Free energy of a mixed-spin Heisenberg cluster of seven sites

Quantum spins a, b, c, d, f, g of size 1 and e of size 3/2 have H = ΣJ S·S′ = a·e + b·e + c·e + e·f + 2 (a·f + a·g + b·c + b·d + c·d). With ħ and Boltzmann's constant 1, bound F = −T ln Z at T = 4.

Bounds are rounded outwards (lower ones down, upper ones up), and the gaps between them come from the printed numbers.

There are 3⁶ × 4 = 2916 states. With X = S(S + 1) = 2 and 15/4, the means mₙ of Hⁿ over them are m₁ = 0, m₂ = ΣJ²XX′/3 = (4×2×(15/4) + 5×4×2²)/3 = 110/3 and, with three triangles, aef, bcd and bce, m₃ = (2/3)ΣΠ(JX) − ΣJ³XX′/6 = (2/3)(2×30 + 64) − 190/6 = 51. Exact integer traces give the next ones as 63421/18, 474895/36, 3981485/8, 148386973/48.

Adding angular momenta, e·(a + b + c + f) ≥ −15/2, 2 a·(f + g) ≥ −6 and 2 (b·c + b·d + c·d) ≥ −6, so H ≥ −39/2. Parallel spins give the ceiling 16.

Z/2916 is the mean over the spectrum of φ(x) = exp(−(1/4)x), whose derivatives alternate in sign. A Gauss, Radau or Lobatto rule replaces the spectrum by a few weighted nodes with the same first K moments. It fixes none, one or both of those two ends as nodes, and the others are the roots of an orthogonal polynomial. By Hermite's remainder it overestimates Z if it has a node at −39/2, and otherwise underestimates it.
K = 2: Radau gives (440/5003) φ(−39/2) + 0.9121 φ(220/117) ≈ 11.5188 + 0.5700, so F ≥ −41.881.
   Radau gives (384/439) φ(−55/24) + (55/439) φ(16) ≈ 1.55125 + 0.00229, so F ≤ −33.674.
K = 3: Lobatto gives 0.03922 φ(−39/2) + 0.8773 φ(−269/413) + 0.08352 φ(16) ≈ 5.137 + 1.032 + 0.002, so F ≥ −39.192.
   Gauss, from the roots of 330x² − 459x − 12100, gives 0.5571 φ(−5.400) + 0.4429 φ(6.791) ≈ 2.149 + 0.081, so F ≤ −35.119.
K = 4: Radau, from the roots of 733998x² − 3240657x − 22739404, gives 0.013061 φ(−39/2) + 0.654131 φ(−3.78023) + 0.3328 φ(8.195) ≈ 1.7107 + 1.6831 + 0.0429, so F ≥ −36.850.
   Radau, from the roots of 97554x² + 319641x − 2533516, gives 0.39043 φ(−6.9913) + 0.57170 φ(3.7147) + 0.03787 φ(16) ≈ 2.2419 + 0.2259 + 0.0007, so F ≤ −35.526.
K = 5: Lobatto, from the roots of x² + 0.59981x − 27.714, gives 0.005806 φ(−39/2) + 0.48874 φ(−5.5728) + 0.4761 φ(4.973) + 0.02932 φ(16) ≈ 0.760 + 1.969 + 0.137 + 0.001, so F ≥ −36.125.
   Gauss, from the roots of x³ − 3.046x² − 91.86x + 60.68, gives 0.2445 φ(−8.541) + 0.6002 φ(0.6496) + 0.1553 φ(10.94) ≈ 2.0683 + 0.5102 + 0.0101, so F ≤ −35.716.
K = 6: Radau, from the roots of x³ − 6.62929x² − 76.0350x + 171.697, gives 0.00246058 φ(−39/2) + 0.334795 φ(−7.21277) + 0.547728 φ(2.01226) + 0.115016 φ(11.8298) ≈ 0.322 + 2.032 + 0.331 + 0.006, so F ≥ −35.872.
   Radau, from the roots of x³ + 3.668x² − 69.86x − 113.7, gives 0.1581 φ(−9.674) + 0.5481 φ(−1.554) + 0.2749 φ(7.561) + 0.01888 φ(16) ≈ 1.775 + 0.808 + 0.042 + 0.0003, so F ≤ −35.772.

Twenty traces took 6 s. Gaps are relative to −T ln 2916 − F, which is 3.88 at the last row's midpoint, and K = 11 is skipped.
K | F ≥ | F ≤ | gap
6 | −35.872 | −35.772 | 2.6%
7 | −35.812 | −35.788 | 0.62%
8 | −35.7977 | −35.7930 | 0.12%
9 | −35.79478 | −35.79391 | 0.022%
10 | −35.79426 | −35.79410 | 0.0041%
12 | −35.7941444 | −35.7941408 | 9.3×10⁻⁵%
For the lower bound at K = 6, the bond-by-bond floor −30 gives −36.063, and the floor −14.74 from a certified diagonalization gives −35.828.

The susceptibility has χT = tr M²e^(−H/T)/Z, with M = ΣSᶻ. The same rules bound that trace, on the spectrum weighted by M², and it is divided by the opposite bound on Z. The mean of M² over all states is ΣX/3 = 21/4, that of M²H is (2/9)ΣJXX′ = 140/9, and higher powers of H give 13159/54, 70139/36, 6538559/216, 49132735/144. With K = 12:
T | F ≥ | F ≤ | χT ≥ | χT ≤
16 | −128.756 | −128.755 | 4.377 | 4.378
8 | −65.953 | −65.952 | 3.693 | 3.694
4 | −35.795 | −35.794 | 2.767 | 2.768
2 | −22.375 | −22.371 | 1.871 | 1.880
1 | −17.67 | −17.16 | 0.72 | 2.66